Order of two Bloch levels at k = (1/2, 1/2) in a centred rectangular lattice with plane group c2mm

A particle in the infinite continuum has H = −∇² + V, with

V = −1.5 C₁ + 0.5 C₂
C₁ = cos x cos y
C₂ = cos 2y

The coordinates are the phases bᵢ·r of the conventional cell's reciprocal basis, so ∇² = ∂x² + 2∂y², with energies in units of ħ²b₁²/2m. Reciprocal vectors G = (h, j) have integer entries with h + j even, and |G|² = h² + 2j².

At Bloch vector k = (1/2, 1/2), sector A is even under (x, y) → (−x, −y). Sector B is odd under (−x, −y). Bound their lowest levels, E_A and E_B, and Δ = E_B − E_A.

Bounds are rounded outwards (lower ones down, upper ones up). Percentages, and bounds on Δ for this V, come from the printed numbers.

Term by term V ≥ −(1.5×1 + 0.5×1) = −2, and subdividing the cell proves V ≥ v = −1.07.

Sector A has symmetrized waves of kinetic energy 0.75, 2.75, 4.75, …, of which eight are needed.

function | kinetic energy t | mean square
f₁ = cos(x/2 + y/2) | 0.75 | 1/2
f₂ = cos(3x/2 − y/2) | 2.75 | 1/2
f₃ = cos(x/2 − 3y/2) | 4.75 | 1/2
f₄ = cos(5x/2 + y/2) | 6.75 | 1/2
f₅ = cos(3x/2 + 3y/2) | 6.75 | 1/2
f₆ = cos(5x/2 − 3y/2) | 10.75 | 1/2
f₇ = cos(x/2 + 5y/2) | 12.75 | 1/2
f₈ = cos(3x/2 − 5y/2) | 14.75 | 1/2

C₁f₁ = (1/4) f₁ + (1/4) f₂ + (1/4) f₃ + (1/4) f₅
C₂f₁ = (1/2) f₃ + (1/2) f₇
Vf₁ = −0.375 f₁ − 0.375 f₂ − 0.125 f₃ − 0.375 f₅ + 0.25 f₇
C₁f₂ = (1/4) f₁ + (1/4) f₃ + (1/4) f₄ + (1/4) f₆
C₂f₂ = (1/2) f₅ + (1/2) f₈
Vf₂ = −0.375 f₁ − 0.375 f₃ − 0.375 f₄ + 0.25 f₅ − 0.375 f₆ + 0.25 f₈

So f₁ has energy θ = 0.75 − 0.375 = 0.375, and squared couplings (after normalization) w₂ = 0.375² = 0.140625, w₃ = 0.125² = 0.015625, w₅ = 0.375² = 0.140625 and w₇ = 0.25² = 0.0625. Orthogonal to f₁ and f₂, H ≥ t + v ≥ 4.75 − 1.07 = 3.68. So E = 0.28 is a lower bound if the Schur complement of H − E on f₁ and f₂ is nonnegative. Each other function lowers that by at most the product of its couplings over t + v − E, which leaves 1/2 × [[a, b], [b, c]], with
a = 0.095 − 0.015625/3.4 − 0.140625/5.4 − 0.0625/11.4 ≥ 0.0588
c = 2.47 − 0.140625/3.4 − 0.203125/5.4 − 0.140625/9.4 − 0.0625/13.4 ≥ 2.3713
|b| = |−0.375 − 0.046875/3.4 + 0.09375/5.4| ≤ 0.3715
As a > 0 and ac ≥ b², E_A ≥ 0.28. From above, f₁ + u f₂ has energy (0.375 − 0.75 u + 2.75 u²)/(1 + u²), and u = 0.15 gives E_A ≤ 0.318.

Sector B starts at t = 0.75, 2.75, 4.75, …, of which seven are needed.

function | t | mean square
g₁ = sin(x/2 + y/2) | 0.75 | 1/2
g₂ = sin(3x/2 − y/2) | 2.75 | 1/2
g₃ = sin(x/2 − 3y/2) | 4.75 | 1/2
g₄ = sin(3x/2 + 3y/2) | 6.75 | 1/2
g₅ = sin(x/2 + 5y/2) | 12.75 | 1/2
g₆ = sin(3x/2 − 5y/2) | 14.75 | 1/2
g₇ = sin(x/2 − 7y/2) | 24.75 | 1/2

C₁g₁ = −(1/4) g₁ + (1/4) g₂ − (1/4) g₃ + (1/4) g₄
C₂g₁ = (1/2) g₃ + (1/2) g₅
Vg₁ = 0.375 g₁ − 0.375 g₂ + 0.625 g₃ − 0.375 g₄ + 0.25 g₅
C₁g₃ = −(1/4) g₁ + (1/4) g₂ − (1/4) g₅ + (1/4) g₆
C₂g₃ = (1/2) g₁ + (1/2) g₇
Vg₃ = 0.625 g₁ − 0.375 g₂ + 0.375 g₅ − 0.375 g₆ + 0.25 g₇

Here θ = 0.75 + 0.375 = 1.125, and w₂ = 0.375² = 0.140625, w₃ = 0.625² = 0.390625, w₄ = 0.375² = 0.140625 and w₅ = 0.25² = 0.0625. Keeping g₁ and g₃, with E = 0.864 below 2.75 − 1.07:
a = 0.261 − 0.140625/0.816 − 0.140625/4.816 − 0.0625/10.816 ≥ 0.0536
c = 3.886 − 0.140625/0.816 − 0.140625/10.816 − 0.140625/12.816 − 0.0625/22.816 ≥ 3.6869
|b| = |0.625 − 0.140625/0.816 − 0.09375/10.816| ≤ 0.444
As a > 0 and ac ≥ b², E_B ≥ 0.864. From above, g₁ + u g₃ has energy (1.125 + 1.25 u + 4.75 u²)/(1 + u²), and u = −0.17 gives E_B ≤ 1.021.

So far 0.546 ≤ Δ ≤ 0.741, which already puts A lower. Now let P project on a sector's n functions of least kinetic energy, listed above or not. Ritz's upper bound ignores the rest. Schur's lower bound keeps the couplings to them, but lowers V to −1.07 among them. Aronszajn's lowers W = V + 1.07 ≥ 0 to WP(PWP)⁻¹PW, and also bounds the second level, which Temple's inequality needs.

sector | n | Ritz (upper) | Schur | Aronszajn | Temple | (upper − best lower)/splitting | time
A | 1 | 0.38 | 0.24 | 0.26 | 0.14 | 18% | 4 ms
A | 3 | 0.310 | 0.283 | 0.284 | 0.237 | 4.0% | 3 ms
A | 8 | 0.287939 | 0.287860 | 0.287861 | 0.287350 | 0.012% | 3 ms
A | 18 | 0.28786481 | 0.28786444 | 0.28786444 | 0.28785875 | 5.6×10⁻⁵% | 4 ms
B | 1 | 1.13 | 0.79 | 0.84 | 0.13 | 44% | 3 ms
B | 3 | 0.966 | 0.938 | 0.938 | 0.870 | 4.3% | 3 ms
B | 8 | 0.94371 | 0.94290 | 0.94293 | 0.93722 | 0.12% | 3 ms
B | 18 | 0.94297653 | 0.94297619 | 0.94297619 | 0.94296893 | 5.2×10⁻⁵% | 4 ms

Hence 0.65511138 ≤ Δ ≤ 0.65511209, and A is lower. Among all the levels at this k (uncertified), E_A is band 1 and E_B is band 2.

First-order perturbation theory gives Δ = 0.75. Second order gives 0.375 − 0.140625/2 − 0.015625/4 − 0.140625/6 − 0.0625/12 ≈ 0.2721 for A, which is provably too low, by about 2.4% of |Δ|. For B it gives 1.125 − 0.140625/2 − 0.390625/4 − 0.140625/6 − 0.0625/12 ≈ 0.9284, which is provably too low, by about 2.2% of |Δ|.

With λV in place of V, the two unrounded second-order sums predict Δ ≈ 0.75 λ − 0.09375 λ².

λ | predicted | certified Δ
−1 | −0.844 | [−0.822, −0.821]
0.25 | 0.182 | [0.181, 0.182]
0.5 | 0.352 | [0.350, 0.351]
1 | 0.656 | [0.655, 0.656]
2 | 1.13 | [1.15, 1.16]
4 | 1.50 | [1.93, 1.94]